Sharing the kinetic energy among the terms of the potential −1/√r + √r + r^(3/2)

In the continuum in three dimensions, H = −∇² + V(r) (ħ = 1, mass ½), with V(r) = −1/√r + √r + r^(3/2). Bound the lowest level E for ℓ = 0, ℓ = 2 and ℓ = 4 by splitting H into three one-term problems. Errors, in brackets, are relative to the kinetic energy.

Bounds are rounded outwards (lower ones down, upper ones up), and the scaled levels ε are rounded down. Errors come from the printed numbers.

Give each term a share x of T = −∇². The lowest level of a sum is at least the sum of the lowest levels, which by scaling are ε/x^(1/3) for −1/√r, x^(1/5) ε for √r and x^(3/7) ε for r^(3/2). Each ε is the level for coefficients of unit size. It depends on λ, where the centrifugal term is (λ² − ¼)/r². Validated node counts bound ε from below. The best shares make ⟨T⟩ equal in the pieces' own ground states. Next, λ²/r² can have its own shares y, so that a piece's kinetic part is proportional to x(−d²/dr² − 1/(4r²)) + yλ²/r², and its own λ is λ√(y/x). The best y make the pieces agree on ⟨1/r²⟩ too. Moments are uncertified, as is a piece's slack, which is its energy in the true state minus its lowest level. Errors are measured from the middle of the true level's interval.

For ℓ = 0, λ = 0.5, and the true level has 2.777947 < E < 2.777948, ⟨T⟩ ≈ 1.48 and ⟨1/r²⟩ ≈ 2.18. With ε = −0.438042, 1.83339 and 2.70809, equal shares give −0.632 + 1.472 + 1.691, or E ≥ 2.53 (17%), and ⟨T⟩ ≈ 0.632, 0.883 and 2.17. Shares 0.176, 0.174 and 0.65 give −0.7816 + 1.2923 + 2.2516, or E ≥ 2.762 (1.1%), with ⟨T⟩ ≈ 1.48, 1.49 and 1.48, and ⟨1/r²⟩ ≈ 2.63, 2.26 and 2.05. With both kinds of share:
term | x | y | own λ | ε | level | ⟨1/r²⟩ | share of slack
−1/√r | 0.13 | 0.248 | 0.69060 | −0.394701 | −0.77915 | 2.20 | 69%
√r | 0.17 | 0.184 | 0.52018 | 1.8446 | 1.29417 | 2.19 | 8%
r^(3/2) | 0.7 | 0.568 | 0.45040 | 2.62832 | 2.25575 | 2.19 | 23%
This sums to E ≥ 2.7707 (0.49%), so y removes 55% of the error. The radial function exp(−½(r/b)²) has ⟨H⟩ ≈ 1.5/b² − 1.02277/√b + 1.03705√b + 1.27846b^(3/2). At b = 1.01 that is 1.4704 − 1.0177 + 1.0422 + 1.2977, so E ≤ 2.793 (1.0%). The radial function exp(−½(r/b)^1.7) has ⟨H⟩ ≈ 1.109878/b² − 0.9600517/√b + 1.1125465√b + 1.606325b^(3/2). At b = 0.864 that is 1.486784 − 1.032851 + 1.034130 + 1.290043, so E ≤ 2.77811 (0.011%).

For ℓ = 2, λ = 2.5, and the true level has 6.4217142 < E < 6.4217143, ⟨T⟩ ≈ 2.76 and ⟨1/r²⟩ ≈ 0.325. With ε = −0.221506, 2.65756 and 5.70515, equal shares give −0.319 + 2.133 + 3.563, or E ≥ 5.37 (38%), and ⟨T⟩ ≈ 0.319, 1.28 and 4.58. Shares 0.0661, 0.127 and 0.8069 give −0.54784 + 1.75891 + 5.20394, or E ≥ 6.4150 (0.24%), with ⟨T⟩ ≈ 2.76, 2.77 and 2.76, and ⟨1/r²⟩ ≈ 0.354, 0.336 and 0.321. With both kinds of share:
term | x | y | own λ | ε | level | ⟨1/r²⟩
−1/√r | 0.036 | 0.0765 | 3.6443 | −0.179826 | −0.544609 | 0.325
√r | 0.11 | 0.135 | 2.7696 | 2.74236 | 1.763612 | 0.324
r^(3/2) | 0.854 | 0.7885 | 2.4022 | 5.56588 | 5.201860 | 0.325
This sums to E ≥ 6.42086 (0.031%), so y removes 87% of the error. The radial function r² exp(−½(r/b)^1.8) has ⟨H⟩ ≈ 2.6757636/b² − 0.720075/√b + 1.4205337√b + 3.0478758b^(3/2). At b = 0.984 that is 2.7634878 − 0.7259057 + 1.4091236 + 2.9750202, so E ≤ 6.421726 (0.00043%).

For ℓ = 4, λ = 4.5, and the true level has 9.487563 < E < 9.487564, ⟨T⟩ ≈ 3.95 and ⟨1/r²⟩ ≈ 0.162. With ε = −0.159171, 3.21233 and 8.45069, equal shares give −0.230 + 2.579 + 5.277, or E ≥ 7.62 (47%), and ⟨T⟩ ≈ 0.230, 1.55 and 6.79. Shares 0.0394, 0.103 and 0.8576 give −0.46777 + 2.03886 + 7.91225, or E ≥ 9.4833 (0.11%), with ⟨T⟩ ≈ 3.96, 3.96 and 3.95, and ⟨1/r²⟩ ≈ 0.172, 0.166 and 0.162. With both kinds of share:
term | x | y | own λ | ε | level | ⟨1/r²⟩
−1/√r | 0.02 | 0.0432 | 6.6136 | −0.126395 | −0.465643 | 0.162
√r | 0.082 | 0.108 | 5.1644 | 3.36782 | 2.042263 | 0.162
r^(3/2) | 0.898 | 0.8488 | 4.3750 | 8.28392 | 7.910637 | 0.162
This sums to E ≥ 9.48725 (0.0079%), so y removes 93% of the error. The radial function r⁴ exp(−½(r/b)^1.8) has ⟨H⟩ ≈ 4.0162874/b² − 0.623448/√b + 1.626142√b + 4.469484b^(3/2). At b = 1.01 that is 3.937151 − 0.620354 + 1.634252 + 4.536694, so E ≤ 9.48775 (0.0047%).